Classical spins with Kitaev and pseudo-dipolar terms on the kagome lattice, with J₁, K₁ and P₂

The infinite kagome lattice consists of the integer points (x, y) with x and y not both even, with metric R² = x² + xy + y². Each site has a classical unit vector S in three dimensions, and each pair of class 1 has the energy J₁ S·S′ + K₁ S_γS′_γ and each pair of class 2 has the energy P₂(n·S)(n·S′). For the separation (x, y) from S to S′, n is the shortest integer vector along (x + y, −x, −y), and γ is the axis on which n vanishes.

class | R² | example | pairs per site
1 | 1 | (1,0) to (0,1) | 2
2 | 3 | (−1,0) to (0,1) | 2

Bound the ground-state energy per site, E₀, for (J₁, K₁, P₂) = (−2, 2, 1), (−2, −3, 1), (1, −2, 1) and (−5, −3, 1).

Decimal bounds are rounded outwards (lower ones down, upper ones up). Gaps come from the printed bounds.

The Luttinger–Tisza method relaxes |S| = 1 on every site to ⟨|S|²⟩ = 1 on average. The energy is then a quadratic form in Fourier modes, so E₀ ≥ min λ(k), where λ is the lowest eigenvalue of Λ = ½ Σ M e^(ik·r), summed over the separations r from one sublattice to another, with M the matrix of a bond S·MS′. Here k·r = ux + vy, and the sublattices are those of (0,1), (1,0) and (1,1). The nonzero upper entries are
Λ(1x,2x) = J₁ cos(u−v) + K₁ cos(u−v) + 4P₂ cos(u+v)
Λ(1x,2y) = Λ(1x,2z) = Λ(1y,2x) = Λ(1z,2x) = −2P₂ cos(u+v)
Λ(1x,3x) = Λ(1y,3y) = J₁ cos u + P₂ cos(u−2v)
Λ(1x,3y) = Λ(1y,3x) = P₂ cos(u−2v)
Λ(1x,3z) = Λ(1y,3z) = Λ(1z,3x) = Λ(1z,3y) = −2P₂ cos(u−2v)
Λ(1y,2y) = Λ(1z,2z) = J₁ cos(u−v) + P₂ cos(u+v)
Λ(1y,2z) = Λ(1z,2y) = P₂ cos(u+v)
Λ(1z,3z) = J₁ cos u + K₁ cos u + 4P₂ cos(u−2v)
Λ(2x,3x) = Λ(2z,3z) = J₁ cos v + P₂ cos(2u−v)
Λ(2x,3y) = Λ(2y,3x) = Λ(2y,3z) = Λ(2z,3y) = −2P₂ cos(2u−v)
Λ(2x,3z) = Λ(2z,3x) = P₂ cos(2u−v)
Λ(2y,3y) = J₁ cos v + K₁ cos v + 4P₂ cos(2u−v)

Symmetric points of the zone, with some exact eigenvalues, are:
k₁ = (0°, 0°): −J₁ − K₁ − 9P₂, and eight more
k₂ = (90°, 0°): −J₁, 0 (×3), J₁, and four more
k₃ = (−60°, 60°): (J₁ + K₁ − 18P₂)/2, and eight more

For (−2, 2, 1), the largest singular value of M is 2 in class 1 and 6 in class 2, so term by term E₀ ≥ −2·2 − 2·6 = −16.
In floating point, λ = −9, −6.8284, −9 at the symmetric points. The least found is −9, at k₁ and k₃. A grid of N steps along each reciprocal period misses at most B(2π/N)²/8, where B sums bounds on Λ's second derivatives in those phases. With B = 19, the grids N = 8, 64, 8192 (refined only where needed, in interval arithmetic) each have the least λ = −9, and so prove E₀ ≥ −10.5, −9.023, −9.0001, in 0.3 s.
Coplanar spins with periods (2,0), (0,2), pointing along [1,−1,0] at (1,0); [−1,0,1] at (0,1); [0,1,−1] at (1,1), have energies per site, coupling by coupling, of (2, −2, −9) and E = −9. So −9.0001 ≤ E₀ ≤ −9. Relative to the size of the upper bound, the gaps were 78% (terms) and 0.0011% (Luttinger–Tisza, all from the grid and rounding).

For (−2, −3, 1), the largest singular value of M is 5 in class 1 and 6 in class 2, so term by term E₀ ≥ −2·5 − 2·6 = −22.
Here λ = −6.1962, −10.2749, −23/2 at the symmetric points. The least found is −23/2, at k₃. With B = 19, the grids N = 8, 64, 8192 have the least λ = −11.1980, −11.4941, −11.5000, and so prove E₀ ≥ −12.7, −11.517, −11.5001, in 0.1 s.
Coplanar spins with periods (2,2), (−2,4), pointing along [−1,1,0] at (1,0), (3,0); [−1,0,1] at (0,1); [0,−1,1] at (1,1), (1,3); [1,0,−1] at (2,1), (0,3); [1,−1,0] at (1,2); [0,1,−1] at (3,1), have energies (−2/3, −1, −9) and E = −32/3. So −11.5001 ≤ E₀ ≤ −32/3. The gaps were 106% (terms) and 7.8% (Luttinger–Tisza).

For (1, −2, 1), the largest singular value of M is 1 in class 1 and 6 in class 2, so term by term E₀ ≥ −2·1 − 2·6 = −14.
Here λ = −8, −6.4641, −19/2 at the symmetric points. The least found is −19/2, at k₃. With B = 37/2, the grids N = 8, 64, 8192 have the least λ = −9.0492, −9.49274, −9.5000, and so prove E₀ ≥ −10.48, −9.516, −9.5001, in 0.2 s.
Coplanar spins with periods (2,2), (−2,4), pointing along [−1,1,0] at (1,0), (3,0); [−1,0,1] at (0,1); [0,−1,1] at (1,1), (1,3); [1,0,−1] at (2,1), (0,3); [1,−1,0] at (1,2); [0,1,−1] at (3,1), have energies (1/3, −2/3, −9) and E = −28/3. So −9.5001 ≤ E₀ ≤ −28/3. The gaps were 50% (terms) and 1.8% (Luttinger–Tisza).

For (−5, −3, 1), the largest singular value of M is 8 in class 1 and 6 in class 2, so term by term E₀ ≥ −2·8 − 2·6 = −28.
Here λ = −12.1047, −13.2749, −13 at the symmetric points. The least found is −13.2749, at k₂. With B = 41/2, the grids N = 8, 64, 8192 each have the least λ = −13.2749, and so prove E₀ ≥ −14.9, −13.300, −13.2750, in 0.3 s. The eigenvector at (90°, 0°) would need |S|² = (0, 3/2, 3/2) on the sublattices.
Noncoplanar spins, optimized in the 12-site cell with periods (4,0), (0,4) (directions not listed), have energies (−4.7511, −2.7977, −4.9422) and E ≤ −12.4910. So −13.2750 ≤ E₀ ≤ −12.4910. The gaps were 124% (terms) and 6.3% (Luttinger–Tisza).